A sum of squares for a Heisenberg magnet on a graph of seven sites and nine bonds

Site i has spin sᵢ and spin vector Sᵢ (ħ = 1). Enclose the lowest eigenvalue E₀ of
  (a) H = 3S₁·S₂ + 3S₁·S₃ + 3S₂·S₄ + 2S₂·S₅ + 2S₃·S₅ + 3S₃·S₆ + 3S₄·S₇ + 2S₅·S₇ + 3S₆·S₇, with all spins 1/2
  (b) H = 3S₁·S₂ + 3S₁·S₃ + 3S₂·S₄ + S₂·S₅ + S₃·S₅ + 3S₃·S₆ + 3S₄·S₇ + S₅·S₇ + 3S₆·S₇, with all spins 1/2

Bounds are rounded outwards (lower ones down, upper ones up). Percentages come from the rounded numbers as printed.

(a) The aim is to write the energy as a constant plus squares A†A, whose means cannot be negative. Write [i j] for 4Sᵢ·Sⱼ. For spins ½, [i j]² = 3 − 2[i j] and [i j][j k] + [j k][i j] = 2[i k]. H is unchanged by the site permutations (1 4 6)(2 7 3) and (1 4)(3 7). Average the ground state over the group that these generate, and write ≃ between operators that then have equal means. Let K = 4H ≃ 18[1 2] + 6[2 5], and take
  A₁ = 21 + 5[4 7] + 3[5 7] + 5[6 7]
    A₁² = 618 + 160[4 7] + 108[5 7] + 160[6 7] + 30[4 5] + 50[4 6] + 30[5 6] ≃ 618 + 320[1 2] + 108[2 5] + 60[1 5] + 50[1 4]
Let W = A₁², and compare it with the energy term by term:
operator | coefficient in W | in 18K
[1 2] | 320 | 324
[2 5] | 108 | 108
[1 5] | 60 | 0
[1 4] | 50 | 0
1 | 618 | 0
So 18K ≃ W − 618 + 4[1 2] − 60[1 5] − 50[1 4]. As ⟨W⟩ ≥ 0 and each bracket is −3 or 1, 4E₀ ≥ (−618 − 12 − 60 − 50)/18 = −370/9 ≥ −41.1112.

For an upper bound, take 2a + 3b + 2c − 2d, where a = (1,2)(3,5)(4,7), b = (1,3)(2,4)(6,7), c = (1,2)(3,6)(5,7), d = (2,5)(3,6)(4,7) are products of singlets (↑↓ − ↓↑)/√2, with the free spin up. Between two of them, Sᵢ·Sⱼ is −3/4 or 3/4 times the overlap if their bonds link i to j in an odd or even number of steps, and otherwise 0. So
  ⟨a|H|a⟩ = (3/4)(−3 − 2 − 3) = −6
  ⟨a|b⟩ = 1/8, ⟨a|H|b⟩ = (3/32)(−3 − 3 − 3 − 2 − 2 − 3 − 3 − 2 − 3) = −9/4
  ⟨a|c⟩ = 1/4, ⟨a|H|c⟩ = (3/16)(−3 − 2 − 3 − 3 − 2 − 3) = −3
  ⟨a|d⟩ = −1/4, ⟨a|H|d⟩ = (−3/16)(−3 − 3 − 2 − 2 − 3 − 3) = 3
  ⟨b|H|b⟩ = (3/4)(−3 − 3 − 3) = −27/4
  ⟨b|c⟩ = 1/8, ⟨b|H|c⟩ = (3/32)(−3 − 3 − 3 − 2 − 2 − 3 − 3 − 2 − 3) = −9/4
  ⟨b|d⟩ = −1/8, ⟨b|H|d⟩ = (−3/32)(−3 − 3 − 3 − 2 − 2 − 3 − 3 − 2 − 3) = 9/4
  ⟨c|H|c⟩ = (3/4)(−3 − 3 − 2) = −6
  ⟨c|d⟩ = −1/4, ⟨c|H|d⟩ = (−3/16)(−3 − 3 − 2 − 3 − 3 − 2) = 3
  ⟨d|H|d⟩ = (3/4)(−2 − 3 − 3) = −6
and ⟨H⟩ = [4·(−6) + 12·(−9/4) + 8·(−3) − 8·3 + 9·(−27/4) + 12·(−9/4) − 12·(9/4) + 4·(−6) − 8·3 + 4·(−6)]/[4 + 12·(1/8) + 8·(1/4) − 8·(−1/4) + 9 + 12·(1/8) − 12·(−1/8) + 4 − 8·(−1/4) + 4] = −127/14 ≤ −9.0714.

Hence −10.2778 ≤ E₀ ≤ −9.0714, a gap of 13% of the trial energy's depth below the spectrum's mean (at 0). Numerically (uncertified) E₀ ≈ −9.7922, so the upper bound has 60% of the slack.

(b) Average as before. Let K = 4H ≃ 18[1 2] + 3[2 5], and take
  A₁ = 8 + 2[1 3] + 3[1 6] + [2 6] + [3 5] + 3[3 6]
    A₁² = 136 + 42[1 3] + 42[1 6] + 14[2 6] + 14[3 5] + 42[3 6] + 4[1 3][2 6] + 4[1 5] + 6[1 2] + 6[1 6][3 5] + 2[2 6][3 5] + 6[2 3] + 6[5 6] ≃ 136 + 90[1 2] + 42[1 4] + 14[1 7] + 14[2 5] + 4[1 2][3 4] + 10[1 5] + 6[1 4][2 5] + 2[1 7][2 5] + 6[2 3]
  A₂ = [2 6] − 2[4 5] + 3[4 6] − [5 7]
    A₂² = 45 − 2[2 6] − 4[2 6][4 5] + 6[2 4] − 2[2 6][5 7] − 8[4 5] − 12[5 6] + 4[4 7] − 18[4 6] − 6[4 6][5 7] − 2[5 7] ≃ 45 − 2[1 7] − 4[1 5][2 6] + 10[1 2] − 2[1 7][2 5] − 20[1 5] − 18[1 4] − 6[1 4][2 5] − 2[2 5]
  A₃ = 6 − 2[1 6] − [1 7] + [3 6] − [5 6] + 2[6 7]
    A₃² = 69 − 36[1 6] − 22[1 7] + 10[3 6] − 14[5 6] + 20[6 7] − 4[1 3] + 4[1 5] − 2[1 7][3 6] + 2[1 7][5 6] − 2[3 5] + 4[3 7] − 4[5 7] ≃ 69 − 36[1 4] − 22[1 7] + 26[1 2] − 10[1 5] − 2[1 2][3 4] + 2[1 5][2 6] − 6[2 5] + 4[2 3]
  A₄ = 17 + [1 7] + 4[4 7] + 2[5 7] + 4[6 7]
    A₄² = 400 + 32[1 7] + 104[4 7] + 60[5 7] + 104[6 7] + 8[1 4] + 4[1 5] + 8[1 6] + 16[4 5] + 32[4 6] + 16[5 6] ≃ 400 + 32[1 7] + 208[1 2] + 60[2 5] + 48[1 4] + 36[1 5]
Let W = A₁² + A₂² + 2A₃² + A₄²:
operator | in W | in 20K
[1 2] | 90 + 10 + 2·26 + 208 = 360 | 360
[2 5] | 14 − 2 + 2·(−6) + 60 = 60 | 60
[1 4] | 42 − 18 + 2·(−36) + 48 = 0 | 0
[1 7] | 14 − 2 + 2·(−22) + 32 = 0 | 0
[1 2][3 4] | 4 + 2·(−2) = 0 | 0
[1 5] | 10 − 20 + 2·(−10) + 36 = 6 | 0
[1 4][2 5] | 6 − 6 = 0 | 0
[1 7][2 5] | 2 − 2 = 0 | 0
[2 3] | 6 + 2·4 = 14 | 0
[1 5][2 6] | −4 + 2·2 = 0 | 0
1 | 136 + 45 + 2·69 + 400 = 719 | 0
So 20K ≃ W − 719 − 6[1 5] − 14[2 3]. Thus 4E₀ ≥ (−719 − 6 − 14)/20 = −36.95.

For an upper bound, take 3a + 3b + c + d, where a = (1,2)(3,6)(4,7), b = (1,3)(2,4)(6,7), c = (1,2)(3,5)(6,7), d = (1,3)(2,5)(4,7). So
  ⟨a|H|a⟩ = (3/4)(−3 − 3 − 3) = −27/4
  ⟨a|b⟩ = 1/4, ⟨a|H|b⟩ = (3/16)(−3 − 3 − 3 − 3 − 3 − 3) = −27/8
  ⟨a|c⟩ = 1/4, ⟨a|H|c⟩ = (3/16)(−3 − 1 − 3 − 3 − 1 − 3) = −21/8
  ⟨a|d⟩ = 1/4, ⟨a|H|d⟩ = (3/16)(−3 − 3 − 1 − 1 − 3 − 3) = −21/8
  ⟨b|H|b⟩ = (3/4)(−3 − 3 − 3) = −27/4
  ⟨b|c⟩ = 1/4, ⟨b|H|c⟩ = (3/16)(−3 − 3 − 3 − 1 − 1 − 3) = −21/8
  ⟨b|d⟩ = 1/4, ⟨b|H|d⟩ = (3/16)(−3 − 3 − 1 − 3 − 1 − 3) = −21/8
  ⟨c|H|c⟩ = (3/4)(−3 − 1 − 3) = −21/4
  ⟨c|d⟩ = 1/4, ⟨c|H|d⟩ = (3/16)(−3 − 3 − 1 − 1 − 3 − 3) = −21/8
  ⟨d|H|d⟩ = (3/4)(−3 − 1 − 3) = −21/4
and ⟨H⟩ = [9·(−27/4) + 18·(−27/8) + 6·(−21/8) + 6·(−21/8) + 9·(−27/4) + 6·(−21/8) + 6·(−21/8) − 21/4 + 2·(−21/8) − 21/4]/[9 + 18·(1/4) + 6·(1/4) + 6·(1/4) + 9 + 6·(1/4) + 6·(1/4) + 1 + 2·(1/4) + 1] = −261/31 ≤ −8.4193.

Hence −9.2375 ≤ E₀ ≤ −8.4193, a gap of 9.7% of the trial energy's depth below the spectrum's mean (at 0). Numerically E₀ ≈ −8.8329, so the upper bound has 51% of the slack.